Building a superpotential for a Coulomb-plus-square-root potential for charmonium, one function at a time

In the continuum in three dimensions, H = −0.625∇² + V(r), in GeV and GeV⁻¹, for two quarks of mass 1.6, with V(r) = −0.2/r + 0.7√r. Bound the lowest level E with ℓ = 2 and with ℓ = 4 by factorizing H. Errors are relative to the kinetic energy.

Bounds are rounded outwards (lower ones down, upper ones up); bounds on L may have an extra margin. Errors come from the printed numbers, unless stated otherwise.

For ℓ = 2 and any φ(r), let A = d/dr − 3/r + φ. On reduced radial functions H = 0.625A†A + L, where L = V + 0.625(φ′ + 6φ/r − φ²), so E ≥ inf L (Barta), as A†A ≥ 0. If the solution of Au = 0 has a finite norm and energy, it gives the upper bound ⟨L⟩. Maximizing inf L is a convex problem. Of 28 candidate terms, each step adds the one that does best and can be rounded and proved in interval arithmetic, with near ties going to the shorter formula. A few of the others, picked by rank, are compared with it, using unrounded and uncertified optima. The tables give each step's bounds, L at a few radii, and the time to round and prove the lower bound. Errors are measured from the middle of the node count's interval.

1. Alone, a constant leaves an error of 18%. Using 1/(10 + r) instead would make it 1.5 times as large, and using e^(−0.1r) instead would make it 1.7 times as large. With φ = 0.8, L = 2.8/r − 0.4 + 0.7√r ≥ 1.699, tightest at r ≈ 4.0. Here u = r³ exp(−0.8r).
2. Adding 1/(10 + r) removes 99% of the error. That gain would be 97% as large with e^(−0.2r), 88% with r e^(−0.01r²) and under 1% with 1/r. With φ = 2.23 − 20.643/(10 + r), L = 8.1625/r − 3.1080625 + 0.7√r − 77.41125/(r(10 + r)) + 57.5423625/(10 + r) − 253.431530625/(10 + r)² ≥ 1.76702, tightest at r ≈ 3.1 and 6.1. Here u = r³ (10 + r)^(20.643) exp(−2.23r).
3. Adding r e^(−0.5r) removes 96% of the error. That gain would be 70% as large with e^(−r), 36% with r e^(−0.25r²) and under 1% with 1/r. With φ = 2.318 − 22.341/(10 + r) + 0.059062r e^(−0.5r), L = 8.4925/r − 3.3582025 + 0.7√r − 83.77875/(r(10 + r)) + 64.7330475/(10 + r) + 0.25839625e^(−0.5r) − 0.18958902r e^(−0.5r) − 297.987050625/(10 + r)² + 1.6493801775r e^(−0.5r)/(10 + r) − 0.0021801999025r²e^(−r) ≥ 1.767795, tightest at r ≈ 1.9, 3.9 and 6.0.

A validated node count gives 1.767828925 < E < 1.767828926, with a kinetic energy near 0.384.
step | lower | error | upper | error | L(2) | L(3) | L(4.2) | L(5.7) | L(8) | time
1 | 1.699 | 18% | 1.785 | 4.5% | 1.990 | 1.746 | 1.701 | 1.762 | 1.930 | 30 ms
2 | 1.76702 | 0.21% | 1.7678367 | 0.0020% | 1.77292 | 1.76704 | 1.76742 | 1.76711 | 1.76917 | 50 ms
3 | 1.767795 | 0.0088% | 1.767828982 | 0.000015% | 1.767797 | 1.767821 | 1.767798 | 1.767798 | 1.768362 | 0.1 s

Refitting without one term multiplies the final unrounded error by 680 (a constant), 320 (1/(10 + r)) and 24 (r e^(−0.5r)). At step 3 the dual optimum (uncertified), the lowest-energy distribution that these terms can't rule out, puts probabilities 0.10, 0.58 and 0.32 at r ≈ 1.99, 3.76 and 5.98. Its ⟨r⟩ ≈ 4.29 and ⟨V⟩ ≈ 1.38 compare with the true 4.30 and 1.38.

For ℓ = 4, L = V + 0.625(φ′ + 10φ/r − φ²).

1. Alone, a constant leaves an error of 11%. Using 1/(20 + r) instead would make it 1.4 times as large, and using e^(−0.05r) instead would make it 1.5 times as large. With φ = 0.8, L = 4.8/r − 0.4 + 0.7√r ≥ 2.113, tightest at r ≈ 5.7. Here u = r⁵ exp(−0.8r).
2. Adding e^(−0.1r) removes 99% of the error. That gain would be 99% as large with r e^(−0.05r). With φ = 1.616 − 1.4344e^(−0.1r), L = 9.9/r − 1.63216 + 0.7√r − 8.965e^(−0.1r)/r + 2.987138e^(−0.1r) − 1.2859396e^(−0.2r) ≥ 2.16426, tightest at r ≈ 4.8 and 7.9. Here u = r⁵ exp(−1.616r − 14.344e^(−0.1r)).
3. Adding r e^(−0.04r²) removes 67% of the error. That gain would be 77% as large with r/(400 + r²). With φ = 1.643 − 1.506e^(−0.1r) + 0.0083r e^(−0.04r²), φ′ = 0.1506e^(−0.1r) + 0.000332(25 − 2r²)e^(−0.04r²) and L ≥ 2.1646, tightest at r ≈ 7.1.

A validated node count gives 2.164768227 < E < 2.164768228, with a kinetic energy near 0.453.
step | lower | error | upper | error | L(3) | L(4.7) | L(6.2) | L(7.9) | L(10) | time
1 | 2.113 | 11% | 2.183 | 4.0% | 2.412 | 2.139 | 2.117 | 2.175 | 2.294 | 9 ms
2 | 2.16426 | 0.11% | 2.1647723 | 0.00090% | 2.17365 | 2.16427 | 2.16453 | 2.16429 | 2.16650 | 50 ms
3 | 2.1646 | 0.037% | 2.16476886 | 0.00014% | 2.16587 | 2.16472 | 2.16465 | 2.16465 | 2.16588 | 0.1 s

At step 3 the dual optimum (uncertified), the lowest-energy distribution that these terms can't rule out, puts probabilities 0.237 and 0.763 at r ≈ 3.93 and 7.03. Its ⟨r⟩ ≈ 6.30 and ⟨V⟩ ≈ 1.71 compare with the true 6.31 and 1.71.

These factorizations alone put the excitation energy between 0.39677 and 0.39698.